Ground state of 4 particles with the inverse-cube repulsion 1/r³ in a 2D harmonic trap

4 identical classical particles move in 2 dimensions, each with the energy U = ρ²/2 at distance ρ from the centre. Each of the 6 pairs adds v = 1/r³, with r the straight-line distance. Enclose the lowest energy E₀ over all configurations.

Bounds are rounded outwards (lower ones down, upper ones up). Gaps come from the printed bounds.

The tangent in r² at r = 1.65 gives v ≥ 0.55652 − 0.12266r² (rounded outwards). As Σ_pairs r² ≤ 4 Σρ², each particle is left with U − 0.49064ρ² ≥ 0, and E₀ ≥ 3.339. A regular 4-gon at ρ = 1.05 has the distances 1.485, 2.1. Unrounded, they give v = 0.305413, 0.107980, with U = 0.55125, so E₀ ≤ 3.64262.

The best of 600 numerical descents (4 mirror lines), with its particles grouped by ρ, and with distances and energies from the unrounded positions:
particles | ρ | azimuths φ (°) | nearest r | ΣU | Σv within
4 | 1.045 | 0 90 180 270 | 1.478 | 2.18544 | 1.45696
The total, verified and rounded up, gives E₀ ≤ 3.64240.

Let K(x, x′) = Σ_m K_m(ρ, ρ′) cos m(φ − φ′). If each K_m is a positive semidefinite form in a few functions of ρ, then Σ_ij K, with i = j included, is a sum of squares. Subtracting it and sharing the one-body terms among the pairs gives E₀ ≥ 6 min [v − 2K(x, x′) + W(x) + W(x′)] with W = [U − K(x, x)]/3. With functions adapted to the trial configuration above, a semidefinite program picks K at sampled positions, and the minimum is then bounded rigorously on small cells, and far out by the growth of U. Its dual, the relaxed optimum, is a pair distribution that no configuration need have. The table gives its (uncertified) particle count and mean ρ. Gaps are relative to 4a|v′(a)| = 3.70, with a = 1.48 the median nearest distance.
functions for m = 0, 1, … | relaxed optimum | lower bound | gap | seconds
2 1 | 4 at 1.01 | 3.377 | 7.2% | 6.1
3 1 1 | 4 at 0.97 | 3.516 | 3.4% | 6.5
4 2 2 1 1 | 4 at 1.04 | 3.64226 | 0.0038% | 6.1

A harmonic costs nothing on a thin ring where its own sum vanishes. On the trial's largest row, the unrounded angles give Σ_ij cos m(φ − φ′) = 0, 0, 0, 16 for m = 1 to 4. Most of the best kernel's gap of 0.00014 is lost in passing from sampled positions to whole cells.

In all, 3.64226 ≤ E₀ ≤ 3.64240, a gap of 0.0038% against the tangent's 8.2%.